A parabolic quantum dot with Rashba coupling in a magnetic field

An electron in the continuum plane has H = ½π² + ½r² + 0.25(σ_xπ_y − σ_yπ_x) − 0.25σ_z, with π = p + 0.75(−y, x) for a field B = 1.5, Pauli matrices σ and ħ = m = e = 1. Enclose E, the lowest level with J = L_z + σ_z/2 = 3/2.

Bounds, including intermediate ones, are rounded outwards (lower ones down, upper ones up). Relative gaps and percentages come from the printed numbers.

The Fock–Darwin frequencies are Ω = √(1 + 0.5625) = 1.25 and Ω ± B/2 = 2 and 0.5. With n₊ and n₋ circular quanta, L_z = n₊ − n₋ and the energy is 1.25 + 2n₊ + ½n₋ − 0.25σ_z. The coupling raises n₊ while turning ↑ to ↓, with the squared element (0.25·2)²(n₊ + 1)/1.25 = 0.2(n₊ + 1), and raises n₋ while turning ↓ to ↑, with 0.0125(n₋ + 1). The sector is a chain with energies aᵢ and bonds bᵢ from i to i + 1:
i | n₊, n₋, spin | aᵢ | bᵢ²
0 | 1, 0, ↑ | 3 | 0.4
1 | 2, 0, ↓ | 5.5 | 0.0125
2 | 2, 1, ↑ | 5.5 | 0.6
3 | 3, 1, ↓ | 8 | 0.025
4 | 3, 2, ↑ | 8 | 0.8
5 | 4, 2, ↓ | 10.5 | 0.0375

Read as a gauge field, the coupling costs 0.0625, and the diamagnetic inequality gives H ≥ 1 − 0.0625 − 0.25 = 0.6875. Completing a square on each mode instead leaves 1.25 − 0.25 − 0.1 for ↑ and 1.25 + 0.25 − 0.025 for ↓, so H ≥ 0.9.

Cutting the chain gives upper bounds. For lower bounds, Cauchy–Schwarz trades each bond b of the tail for shifts −w and −b²/w of its two sites. If the tail then stays above ε, there are at most as many levels below ε as negative pivots dᵢ = aᵢ − ε − bᵢ²/dᵢ₊₁.

Keep 3 sites, with w alternating between 0.12 and 0.005 from b₂ on. Site 3 becomes 8 − 0.005 − 0.6/0.12 ≥ 2.995000, and site 4 becomes 8 − 0.12 − 0.025/0.005 ≥ 2.880000. Every two sites these rise by 0.83 and 0. At ε = 2.848841:
  d₂ = 2.651159 − 0.12 ≈ 2.53116
  d₁ = 2.651159 − 0.0125/2.53116 ≈ 2.64622055
  d₀ = 0.151159 − 0.4/2.64622055 ≈ 0.000000020
With no negative pivots, E ≥ 2.848841. The plain cut at ε = 2.848854 has
  d₂ = 2.651146
  d₁ = 2.651146 − 0.0125/2.651 ≈ 2.646431
  d₀ = 0.151146 − 0.4/2.646431 ≈ −0.00000096
With one negative pivot, E ≤ 2.848854.

Keep 4 sites, with w alternating between 0.005 and 0.11 from b₃ on. Site 4 becomes 8 − 0.11 − 0.025/0.005 ≥ 2.890000000, and site 5 becomes 10.5 − 0.005 − 0.8/0.11 ≥ 3.222272727. Every two sites these rise by 0 and 0.68. At ε = 2.848841377:
  d₃ = 5.151158623 − 0.005 ≈ 5.14615862
  d₂ = 2.651158623 − 0.6/5.14615862 ≈ 2.534566803
  d₁ = 2.651158623 − 0.0125/2.534566803 ≈ 2.6462268138
  d₀ = 0.151158623 − 0.4/2.6462268138 ≈ 0.00000000050
With no negative pivots, E ≥ 2.848841377. The plain cut at ε = 2.848841390 has
  d₃ = 5.15115861
  d₂ = 2.65115861 − 0.6/5.1511586 ≈ 2.53467996
  d₁ = 2.65115861 − 0.0125/2.53467996 ≈ 2.6462270209
  d₀ = 0.15115861 − 0.4/2.6462270209 ≈ −0.00000000067
With one negative pivot, E ≤ 2.848841390.

In exact arithmetic, with gaps relative to the oscillator energy 1.25:
sites | first w | lower | upper | relative gap | seconds
1 | 0.16 | 2.83 | 3.01 | 0.14 | 0.03
2 | 0.005 | 2.84883 | 2.84911 | 2.2e-4 | 0.04
3 | 0.12 | 2.848841 | 2.848854 | 1.0e-5 | 0.04
4 | 0.005 | 2.848841377 | 2.848841390 | 1.0e-8 | 0.04

The eigenstate's weights on sites 0 to 3 are about 0.9458, 0.0540, 1.1e-4 and 2.4e-6 (uncertified). They give ⟨σ_z⟩ ≈ 0.892. Second-order perturbation theory from site 0 gives 3 − 0.4/2.5 ≈ 2.84000, which is below the best lower bound by 0.71% of 1.25.

The lowest level at six values of J:
J | without the coupling | lower | upper
3/2 | 3 | 2.84884 | 2.84885
1/2 | 1 | 0.92226 | 0.92227
−1/2 | 1.5 | 1.34419 | 1.34420
−3/2 | 2 | 1.80032 | 1.80033
−5/2 | 2.5 | 2.26604 | 2.26605
−7/2 | 3 | 2.73693 | 2.73694
Of these, J = 1/2 is the lowest. Any other J has n₊ ≥ 2 or n₋ ≥ 4, so its quanta carry at least 2. Completing squares with a share 0.2 of that energy absorbs the coupling, and leaves at least 1.25 + 0.8·2 + min(−0.25 − 0.1/0.2, 0.25 − 0.025/0.2) ≥ 2.100, so J = 1/2 is the ground state.